Casimir bounds for a Heisenberg magnet on a star with six arms

Site i has spin sᵢ and spin vector Sᵢ (ħ = 1). Enclose the lowest eigenvalue E₀ of
  (a) H = S₁·S₂ + S₁·S₃ + S₁·S₄ + S₁·S₅ + S₁·S₆ + S₁·S₇, with spin 1 on site 1; 1/2 on sites 2, 3, 4, 5, 6 and 7
  (b) H = S₁·S₂ + S₁·S₃ + S₁·S₄ + S₁·S₅ + S₁·S₆ + S₁·S₇, with all spins 2
  (c) H = 3S₁·S₂ + 2S₁·S₃ + 2S₁·S₄ + 2S₁·S₅ + 3S₁·S₆ + 2S₁·S₇, with all spins 1/2

Bounds are rounded outwards (lower ones down, upper ones up). Percentages come from the rounded numbers as printed.

(a) Giving each term its own lowest eigenvalue, E₀ ≥ −6. Larger blocks can do better, and the addition of angular momenta solves some of them.

If the spins of two groups of sites add up to p ≥ q, the scalar product of their spin vectors is at least −q(p + 1). Allowing stars (a site with some of its neighbours), write H as the sum of the left sides in
  S₁·(S₂ + S₃ + S₄ + S₅ + S₆ + S₇) ≥ −1·4 = −4
So E₀ ≥ −4.

For an upper bound, take the state with
  S₂ + S₃ + S₄ + S₅ + S₆ + S₇ (spin 3) and S₁ coupled to spin 2 up, with scalar product −4 and ⟨S₁ᶻ⟩ = −2/3, ⟨S₂ᶻ⟩ = ⟨S₃ᶻ⟩ = ⟨S₄ᶻ⟩ = ⟨S₅ᶻ⟩ = ⟨S₆ᶻ⟩ = ⟨S₇ᶻ⟩ = 4/9
In a group of sites at its largest spin p, Sᵢ acts as sᵢ/p times the group's spin, and an inner bond gives sᵢsⱼ. The moments follow from a rule: if spins p and q are coupled to total spin S with Sᶻ = S, the first has the mean z component [S(S+1) + p(p+1) − q(q+1)]/(2S + 2). This gives ⟨H⟩ = −2/3 − 2/3 − 2/3 − 2/3 − 2/3 − 2/3 = −4. The bounds meet, so E₀ = −4.

(b) Term by term, E₀ ≥ −36.

Allowing stars, write H as the sum of the left sides in
  S₁·(S₂ + S₃ + S₄ + S₅ + S₆ + S₇) ≥ −2·13 = −26
So E₀ ≥ −26.

For an upper bound, take the state with
  S₂ + S₃ + S₄ + S₅ + S₆ + S₇ (spin 12) and S₁ coupled to spin 10 up, with scalar product −26 and ⟨S₁ᶻ⟩ = −20/11, ⟨S₂ᶻ⟩ = ⟨S₃ᶻ⟩ = ⟨S₄ᶻ⟩ = ⟨S₅ᶻ⟩ = ⟨S₆ᶻ⟩ = ⟨S₇ᶻ⟩ = 65/33
This gives ⟨H⟩ = −13/3 − 13/3 − 13/3 − 13/3 − 13/3 − 13/3 = −26. The bounds meet, so E₀ = −26.

(c) Term by term, E₀ ≥ −21/2.

Allowing stars, write H as the sum of the left sides in
  S₁·(S₂ + S₆) ≥ −(1/2)·2 = −1
  2S₁·(S₂ + S₃ + S₄ + S₅ + S₆ + S₇) ≥ −2·(1/2)·4 = −4
The shared terms add up: 1 + 2 = 3 for S₁·S₂, S₁·S₆. So E₀ ≥ −5.

For an upper bound, take the state with
  S₂ + S₃ + S₄ + S₅ + S₆ + S₇ (spin 3) and S₁ coupled to spin 5/2 up, with scalar product −2 and ⟨S₁ᶻ⟩ = −5/14, ⟨S₂ᶻ⟩ = ⟨S₃ᶻ⟩ = ⟨S₄ᶻ⟩ = ⟨S₅ᶻ⟩ = ⟨S₆ᶻ⟩ = ⟨S₇ᶻ⟩ = 10/21
This gives ⟨H⟩ = 3·(−1/3) + 2·(−1/3) + 2·(−1/3) + 2·(−1/3) + 3·(−1/3) + 2·(−1/3) = −14/3 ≤ −4.6666.

Hence −5 ≤ E₀ ≤ −4.6666, a gap of 7.1% of the trial energy's depth below the spectrum's mean (at 0). Numerically (uncertified) E₀ ≈ −4.7231, so the lower bound has 83% of the slack.